A lower bound on the ⁶S° energy of Ar¹³⁺, starting from three moments of the distance between electrons

In Ar¹³⁺, N = 5 electrons move around a fixed nucleus of charge Z = 18. In atomic units their nonrelativistic Hamiltonian is H = Σ h_i + Σ 1/r_ij, with h = −½∇² − Z/r and the second sum over the 10 pairs. We bound E, the lowest energy with total spin S = 5/2, orbital angular momentum L = 0 and odd parity, in the continuum and not just in a basis set. H conserves those and the z components of S and L, so we fix them all. States and levels of H always mean those of this sector. Working is shown rounded, but the final bounds have been verified in interval arithmetic from the exact integrals. Bounds on E are rounded outwards, and the windows between them come from the printed numbers. Some other working uses unrounded values, so its last digits may not match, and a number printed as zero may only be small.

Shells and pairs
The levels of h are −Z²/2n², which is −162 for the K shell (1s) and −40.5 for the L shell (2s and 2p). Call everything orthogonal to them external, or X. There h ≥ −Z²/18 = −18.00. All the spins are parallel, so the K shell holds at most one electron. The lowest occupation of the shells is KL⁴, with a one-electron energy of −Z² = −324. Its only ⁶S° term comes from the configuration 1s 2s 2p³.

The mean of any function of r₁₂ in a pair state is a combination of the direct and exchange radial integrals F^k and G^k of its k-th Legendre component. For Z = 1 these are:
integral | r₁₂ | 1/r₁₂ | 1/r₁₂²
F⁰(1s,2s) | 1007/162 | 17/81 | 0.09007
G⁰(1s,2s) | −896/19683 | 16/729 | 512/10935
F⁰(1s,2p) | 2549/486 | 59/243 | 0.08833
G¹(1s,2p) | −896/2187 | 112/2187 | 256/3645
F⁰(2s,2p) | 2001/256 | 83/512 | 17/420
G¹(2s,2p) | −837/256 | 45/512 | 3/56
F⁰(2p,2p) | 1815/256 | 93/512 | 11/210
F²(2p,2p) | −165/256 | 45/512 | 2/21

They scale as 1/Z, Z and Z². Here are the pair states at Z = 18, with the mean number of pairs that the ⁶S° term has in each.
pair | number | integrals | ⟨r₁₂⟩ | ⟨1/r₁₂⟩ | ⟨1/r₁₂²⟩
1s2s ³S | 1 | F⁰ − G⁰ | 0.3479 | 3.383 | 14.01
1s2p ³P° | 3 | F⁰ − (1/3)G¹ | 0.2990 | 4.063 | 21.03
2s2p ³P° | 3 | F⁰ − (1/3)G¹ | 0.4948 | 2.391 | 7.329
2p² ³P | 3 | F⁰ − (1/5)F² | 0.4010 | 2.953 | 10.80

The upper bound
Summed over the pairs, the repulsion is 3.383 + 3·4.063 + 3·2.391 + 3·2.953 = 31.60, so the hydrogenic state has the energy −292.40. With Z − q in place of Z in its orbitals, it has −(Z² − q²) + 1.756(Z − q). That is least at q = 0.878, and gives E ≤ −293.16. Hydrogenic orbitals with the separate charges 17.9 for 1s, 17.1 for 2s and 16.3 for 2p, made orthogonal in order of n, give E ≤ −293.66.

A first lower bound
Bazley's inequality says that 1/r₁₂ ≥ Π(Π r₁₂ Π)⁻¹Π for any projector Π on pair states. For each pair we may choose Π according to where the other electrons are, since that commutes with everything that acts on the pair. Take Π to project on the KL or LL pair states, whichever makes the number of K electrons 1, and Π = 0 if neither does. The resulting Hamiltonian conserves the occupation of the shells. With one K electron, each pair within the K and L shells keeps a repulsion of 1/⟨r₁₂⟩. All other pairs keep nothing.

In KL⁴ the repulsion kept is 2.875 + 3·3.345 + 3·2.021 + 3·2.494 = 26.45, which gives an energy of −297.55. In KL³X, the K and L electrons must have spin 2. Of such terms, 1s 2s 2p² ⁵P keeps the least repulsion, 2.875 + 2·3.345 + 2·2.021 + 2.494 = 16.10. In the same way, each other occupation that occurs in the sector has a floor under its energy.
occupation | one-electron energy ≥ | lowest term | repulsion kept | floor
KL³X | −301.50 | 1s 2s 2p² ⁵P | 16.10 | −285.40
KL²X² | −279.00 | 1s 2s 2p ⁴P° | 8.24 | −270.76
L⁴X | −180.00 | – | 0 | −180.00
L³X² | −157.50 | – | 0 | −157.50
Of the remaining occupations that symmetry doesn't rule out, KLX³ has the lowest floor, −253.63.
Every floor is higher, so E ≥ −297.55.

Spending the spare energy
The other occupations have energy to spare, and we can trade it for more repulsion in the lowest one. Write V = 1/r₁₂, W = Π(Π r₁₂ Π)⁻¹Π and Q = 1 − Π. Bazley's inequality loses Δ = ΠVΠ − W. For any operator Y, expanding (1 − r₁₂Y)†V(1 − r₁₂Y) ≥ 0 gives V ≥ Y + Y† − Y†r₁₂Y. With Y = (1 − τ)W + τVΠ, that is V ≥ ΠVΠ − (1 − τ)²Δ + τ(QVΠ + ΠVQ). The last term takes the pair out of Π, and we remove it by completing a square with any κ > 0:
V ≥ ΠVΠ − (1 − τ)²Δ − τ²σ²/κ − κQ, where σ² = ΠV²Π − (ΠVΠ)².
The best τ is Δκ/(Δκ + σ²), which recovers τΔ. In return, a pair that is outside Π now attracts with strength κ. We use this only where the other electrons' shells are those of KL⁴ less a pair in Π, with its own κ and τ for KL and LL pairs, and keep Bazley's inequality elsewhere.

For example, 1s2p ³P° has Δ = 4.063 − 1/0.2990 = 0.718 and σ² = 21.03 − 4.063² = 4.52. For small κ a class of pairs recovers about κΔ²/σ². Q can be divided as well. Let a pair with both electrons external pay κ′ in place of κ. If σ′² is the share of σ² that comes from such states, then σ²/κ becomes (σ² − σ′²)/κ + σ′²/κ′. Finding σ′² takes further exact integrals, beyond the three moments. Summed over the pairs:
pairs | Δ | σ² | σ′² | Δ²/σ²
KL | 2.66 | 16.1 | 4.58 | 0.44
LL | 2.49 | 11.1 | 5.05 | 0.56

Each other occupation pays for every pair whose removal leaves the same shells as removing a pair from KL⁴. Its spare energy, the height of its floor above −297.55, has to cover both that payment and the gain in the bound.
occupation | spare energy | payment
KL³X | 12.15 | κ_KL + 3κ_LL
KL²X² | 26.79 | κ′_LL
L⁴X | 117.5 | 4κ_KL
L³X² | 140.0 | κ′_KL

The occupation with the least to spare for each payment is KL³X. A unit of its spare energy buys at first 0.44 from KL pairs or 0.56/3 = 0.19 from LL pairs, if κ′ = κ. We optimize the prices in several forms, to two digits, and note which occupation has the least left over.
form | κ_KL | κ_LL | κ′_KL | κ′_LL | least left over | gain
all equal | 2.6 | 2.6 | 2.6 | 2.6 | KL³X | 1.72
only KL pairs | 10 | 0 | 10 | 0 | KL³X | 1.66
only LL pairs | 0 | 3.6 | 0 | 3.6 | KL³X | 1.11
κ′ = κ in each class | 6.2 | 1.3 | 6.2 | 1.3 | KL³X | 1.91
all free | 5.2 | 1.5 | 130 | 24 | KL³X | 2.36

The proof
KL pairs: σ²/κ is 11.6/5.2 + 4.58/130 = 2.26, so take τ = 0.54 ≈ 2.66/(2.66 + 2.26). The loss is 0.46²·2.66 + 0.54²·2.26 = 1.22.
LL pairs: σ²/κ is 6.02/1.5 + 5.05/24 = 4.23, so take τ = 0.37 ≈ 2.49/(2.49 + 4.23). The loss is 0.63²·2.49 + 0.37²·4.23 = 1.57.
So KL⁴ keeps a repulsion of 31.60 − 2.78 = 28.82, for an energy of −295.18. After paying, the lowest other floors are −285.40 − 5.2 − 3·1.5 = −295.10 for KL³X, −270.76 − 24 = −294.76 for KL²X² and −157.50 − 130 = −287.50 for L³X².

Result
−295.19 ≤ E ≤ −293.66. The window of 1.53 is 4.8% of the hydrogenic state's repulsion, where Bazley's inequality alone left 3.89.